Rydberg blockade on an 18-site patch of the kagome lattice, at detuning Δ = 0.5

18 atoms sit on a triangular grid of spacing 1 (dots are empty):
   1   2   3   4
 5   .   6   .   7
   8   9  10  11
 .  12   .  13   .
  14  15  16  17
 .   .  18   .   .
A radius of 1.3 blockades 27 pairs. No such pair may be doubly excited. In units of half the Rabi frequency, H = −Σ σˣᵢ − Δk on the allowed configurations, where k counts excited atoms and Δ = 0.5. Bound the lowest energy E₀.

Bounds, including those on Hψ/ψ, ⟨k⟩ and the cliques' levels, are rounded outwards (lower ones down, upper ones up). Widths come from the printed bounds.

Keeping the blockade only inside the cliques {1,5}, {2,3,6}, {4,7}, {8,9,12}, {10,11,13}, {14}, {15,16,18}, {17} enlarges the space, which can only lower the energy. Each clique is then a superatom whose drive grows as √size, with lowest level −(0.5 + √(0.25 + 4×3))/2 = −2, −(0.5 + √(0.25 + 4×2))/2 > −1.687 and −(0.5 + √(0.25 + 4×1))/2 > −1.281, so E₀ ≥ −4×2 − 2×1.687 − 2×1.281 = −13.936.

Off-diagonal elements are ≤ 0, so E₀ ≥ min Hψ/ψ for any ψ > 0 (Barta). The N(k) configurations with k excitations leave at most F(k) atoms free to be excited. Take ψ = 0.79ᵏ. Then Hψ/ψ (last column) is lowest for an excited set that leaves the most free:
k | N | such a set | its free atoms | F | −k/0.79 − 0.5k − 0.79F ≥
0 | 1 | {} | {1…18} | 18 | −14.22
1 | 18 | {1} | {3,4,6…18} | 15 | −13.62
2 | 126 | {14,18} | {1…11,13,17} | 13 | −13.81
3 | 438 | {14,17,18} | {1…11} | 11 | −13.99
4 | 801 | {1,8,14,18} | {3,4,6,7,10,11,13,17} | 8 | −13.39
5 | 754 | {1,8,14,17,18} | {3,4,6,7,10,11} | 6 | −13.57
6 | 335 | {1,3,7,8,10,14} | {16,17,18} | 3 | −12.97
7 | 60 | {1,3,7,8,10,14,17} | {18} | 1 | −13.16
8 | 3 | {1,3,7,8,10,14,17,18} | {} | 0 | −14.13
So this ψ gives E₀ ≥ −14.22. From above, ψ = 0.7ᵏ weights the rows by N×0.49ᵏ ≈ 1, 8.82, 30.3, 51.5, 46.2, 21.3, 4.64, 0.407, 0.00997. The unrounded weights give ⟨k⟩ ≥ 3.325, so E₀ ≤ −(0.5 + 2/0.7)⟨k⟩ ≤ −11.16.

Now let ψ be any function of k. Barta gives E₀ ≥ −13.5 if every ratio r(k) = ψ(k+1)/ψ(k) has F(k)r(k) ≤ 13.5 − 0.5k − k/r(k−1). Rounding each down:
  r(0) = 13.5/18 → 0.75
  r(1) = (13.5 − 0.5 − 1/0.75)/15 → 0.77777
  r(2) = (13.5 − 1 − 2/0.77777)/13 → 0.76373
  r(3) = (13.5 − 1.5 − 3/0.76373)/11 → 0.73381
  r(4) = (13.5 − 2 − 4/0.73381)/8 → 0.75612
  r(5) = (13.5 − 2.5 − 5/0.75612)/6 → 0.73121
  r(6) = (13.5 − 3 − 6/0.73121)/3 → 0.7648
  r(7) = (13.5 − 3.5 − 7/0.7648)/1 → 0.84728
and finally 13.5 − 4 − 8/0.84728 ≈ 0.058 ≥ 0. This is a tridiagonal eigenproblem with squared off-diagonals (k+1)F(k) = 18, 30, 39, 44, 40, 36, 21, 8. Rayleigh's upper bound replaces F(k) by its mean (k+1)N(k+1)/N(k), giving 18, 2²×126/18 ≈ 28.0, 3²×438/126 ≈ 31.3, 4²×801/438 ≈ 29.3, 5²×754/801 ≈ 23.5, 6²×335/754 ≈ 16.0, 7²×60/335 ≈ 8.78, 8²×3/60 ≈ 3.20.

Or each excited atom brings its own factor:
atoms | neighbours | factor | true occupation ≈
1, 4 | 1: {2,5} | 0.85 | 0.28
5, 7 | 5: {1,8} | 0.82 | 0.22
14, 17 | 14: {12,15} | 1.04 | 0.45
18 | 18: {15,16} | 1.03 | 0.49
2, 3 | 2: {1,3,6} | 0.72 | 0.17
8, 11 | 8: {5,9,12} | 0.85 | 0.24
6 | 6: {2,3,9,10} | 0.6 | 0.13
9, 10 | 9: {6,8,10,12} | 0.72 | 0.15
12, 13 | 12: {8,9,14,15} | 0.39 | 0.06
15, 16 | 15: {12,14,16,18} | 0.41 | 0.04
Of the 2536 configurations, none is worse than the first of these three:
  {1,4,6,8,11,14,16} excited, none free: −3.5 − 4/0.85 − 1/0.6 − 1/1.04 − 1/0.41 ≥ −13.274
  {1,4,6,8,11,14,17,18} excited, none free: −4 − 4/0.85 − 1/0.6 − 2/1.04 − 1/1.03 ≥ −13.267
  {1,3,7,8,10,14,16} excited, none free: −3.5 − 2/0.85 − 2/0.72 − 1/0.82 − 1/1.04 − 1/0.41 ≥ −13.251
So E₀ ≥ −13.274, against −14.22 with one factor.

Barta's and Rayleigh's bounds, each optimized separately, with parameters counted after symmetry and widths relative to the 7.5626 that driving provably gains below −4:
  ψ(k), from the two tridiagonal eigenvalues (8 parameters): [−13.4998, −11.1958], 30%
  a factor per excited atom (10 parameters): [−13.2387, −11.4901], 23%
  × a function of k (17 parameters): [−12.7304, −11.5012], 16%
  × a factor per free atom (25 parameters, 0.2 s): [−11.7732, −11.5565], 2.9%
  × pair factors at distance 2 in the blockade graph (37 parameters, 0.3 s): [−11.7377, −11.5577], 2.4%
  eigenvector (all 2536 configurations): [−11.5627, −11.5626]

Eigenvectors also give E₀ ≥ −10.6505 at Δ = 0.25 and −12.5832 at 0.75. By concavity in Δ, the ground state's ⟨k⟩ lies between 4(11.5626 − 10.6505) = 3.6484 and 4(12.5832 − 11.5626) = 4.0824.